Where are the electrons of Hg³⁺?

The mercury ion Hg³⁺ has 77 electrons and a fixed nucleus, with H = Σᵢ(−½∇ᵢ² − 80/rᵢ) + W (continuum, nonrelativistic, atomic units), where W sums 1/rᵢⱼ over 2926 pairs. Let n count the electrons within R of the nucleus. Bound ⟨n⟩ in an exact ground state, of energy E, for R = 0.025, 0.088, 0.24, 0.76 and 2 bohr.

Bounds are rounded outwards (lower ones down, upper ones up). The gap and percentages come from the printed numbers.

The Hartree–Fock determinant [Xe] 4f¹⁴ 5d⁹ ²D gives E ≤ −18406. So for any number t, a lower bound L on H + tn gives, in the ground state, t⟨n⟩ ≥ L − E ≥ L + 18406. Smearing the 77 electrons to Gaussians of width s lowers their repulsion, and their difference from a screening charge (charges q shaped like exp(−r²/a²)) has a positive Coulomb energy. Dropping that square gives Onsager's inequality W ≥ Σᵢu(rᵢ) − D, with u(r) = maxₛ[Σq erf(r/√(a² + s²))/r − 1/(√(2π)s)] and D = ΣΣqq′/√(π(a² + a′²)). That leaves independent electrons, whose lowest levels we add up. At t = 0, (q, a) = (3.8, 0.027), (14.9, 0.099), (33.7, 0.31), (24.2, 0.88) gives D ≤ 7226.73 (the unrounded sum of self-energies near 213, 895, 1462, 265 and cross terms near 623, 464, 118, 1741, 459, 986). At a few radii, with one term for each Gaussian and the smeared electron's self-energy last, adding the terms as rounded:

r | best s | u(r) | screened charge 80 − ru
0.01 | 0.014 | 136 + 168 + 122 + 31 − 28 = 429 | 75.7
0.03 | 0.018 | 102 + 162 + 122 + 31 − 22 = 395 | 68.2
0.1 | 0.038 | 37.9 + 121.8 + 117.7 + 30.9 − 10.5 = 297.8 | 50.2
0.3 | 0.089 | 12.7 + 49.6 + 91.2 + 29.7 − 4.5 = 178.7 | 26.4
1 | 0.31 | 3.80 + 14.90 + 33.66 + 21.06 − 1.29 = 72.13 | 7.9
3 | 1.2 | 1.27 + 4.96 + 11.23 + 8.03 − 0.33 = 25.16 | 4.5

Lower bounds on the filled levels of −½∇² − 80/r + u are 1s² −2785.68, 2s² −471.99, 2p⁶ −455.77, 3s² −113.73, 3p⁶ −105.69, 3d¹⁰ −90.27, 4s² −26.25, 4p⁶ −22.68, 4d¹⁰ −15.97, 4f¹⁴ −6.86, 5s² −5.39, 5p⁶ −4.17, 5d⁹ −2.19, so E ≥ −11514.09 − 7226.73 ≥ −18741. That gap, 335 or 1.8% of the upper bound's size, gets divided by t, so t can't be small, while a large t distorts the atom.

The term tn is a barrier of radius R for t > 0, which bounds the count from below, and a well for t < 0, which bounds it from above. The screening is refitted each time. The table has the best t tried from a round series, and, if that gives information, a smaller and a larger one.

R | t | L | count
0.025 | 700 | −17422 | ≥ 1.4
0.025 | 1500 | −16095 | ≥ 1.5
0.025 | 3000 | −14254 | ≥ 1.3
0.025 | −700 | −20216 | ≤ 2.6
0.025 | −1500 | −22135 | ≤ 2.5
0.025 | −3000 | −26741 | ≤ 2.8
0.088 | 150 | −17303 | ≥ 7.3
0.088 | 300 | −16033 | ≥ 7.9
0.088 | 700 | −13746 | ≥ 6.6
0.088 | −150 | −20363 | ≤ 13.1
0.088 | −300 | −22216 | ≤ 12.7
0.088 | −700 | −28388 | ≤ 14.3
0.24 | 50 | −17389 | ≥ 20.3
0.24 | 100 | −16182 | ≥ 22.2
0.24 | 200 | −14470 | ≥ 19.6
0.24 | −50 | −20249 | ≤ 36.9
0.24 | −100 | −21989 | ≤ 35.9
0.24 | −200 | −26135 | ≤ 38.7
0.76 | 15 | −17875 | ≥ 35.4
0.76 | 30 | −17135 | ≥ 42.3
0.76 | 70 | −15662 | ≥ 39.2
0.76 | −30 | −20736 | ≤ 77.7 (no information)
0.76 | −70 | −23706 | ≤ 75.8
0.76 | −150 | −29797 | ≤ 76.0
2 | 15 | −17746 | ≥ 44.0
2 | 30 | −16913 | ≥ 49.7
2 | 70 | −15190 | ≥ 45.9
2 | −700 | −72637 | ≤ 77.5 (no information)

For the barrier of height 300 and radius 0.088, (q, a) = (3.3, 0.026), (15.5, 0.12), (34.7, 0.33), (23.1, 0.96) gives D ≤ 6630.13 and, per electron, the lower bounds 1s² −2529.28, 2s² −334.24, 2p⁶ −281.87, 3s² −91.30, 3d¹⁰ −82.07, 3p⁶ −81.42, 4s² −22.14, 4p⁶ −18.73, 4d¹⁰ −14.72, 4f¹⁴ −9.71, 5s² −4.84, 5p⁶ −3.74, 5d⁹ −2.25, so H + tn ≥ −9402.25 − 6630.13 ≥ −16033. Hence ⟨n⟩ ≥ (−16033 + 18406)/300 ≥ 7.9. Keeping the screening of t = 0 would give only 7.7.

For the well of depth 300 and radius 0.088, (q, a) = (2.9, 0.023), (16.7, 0.078), (29.6, 0.28), (27.3, 0.77) gives D ≤ 8036.12 and, per electron, the lower bounds 1s² −3033.74, 2p⁶ −670.69, 2s² −656.53, 3d¹⁰ −129.43, 3s² −124.62, 3p⁶ −115.71, 4s² −27.54, 4p⁶ −23.96, 4d¹⁰ −22.10, 5s² −5.23, 4f¹⁴ −4.19, 5p⁶ −4.03, 5d⁹ −2.61, so H + tn ≥ −14179.11 − 8036.12 ≥ −22216. Hence ⟨n⟩ ≤ (−22216 + 18406)/(−300) ≤ 12.7. Keeping the screening of t = 0 would give only 13.0.

Taking the best rows, and that the count lies between 0 and 77:

R | subshells with ⟨r⟩ < R | determinant's count | certified count | enclosed charge 80 − ⟨n⟩
0.025 | 1s | 2.0 | 1.5 to 2.5 | 77.5 to 78.5
0.088 | 1s 2s 2p | 10.0 | 7.9 to 12.7 | 67.3 to 72.1
0.24 | 1s 2s 2p 3s 3p 3d | 27.9 | 22.2 to 35.9 | 44.1 to 57.8
0.76 | 1s 2s 2p 3s 3p 3d 4s 4p 4d 4f | 60.0 | 42.3 to 75.8 | 4.2 to 37.7
2 | 1s 2s 2p 3s 3p 3d 4s 4p 4d 4f 5s 5p 5d | 75.9 | 49.7 to 77.0 | 3.0 to 30.3

The intervals span 50%, 48%, 49%, 56% and 36% of the determinant's counts. On average at most 27.3 electrons lie beyond 2 bohr.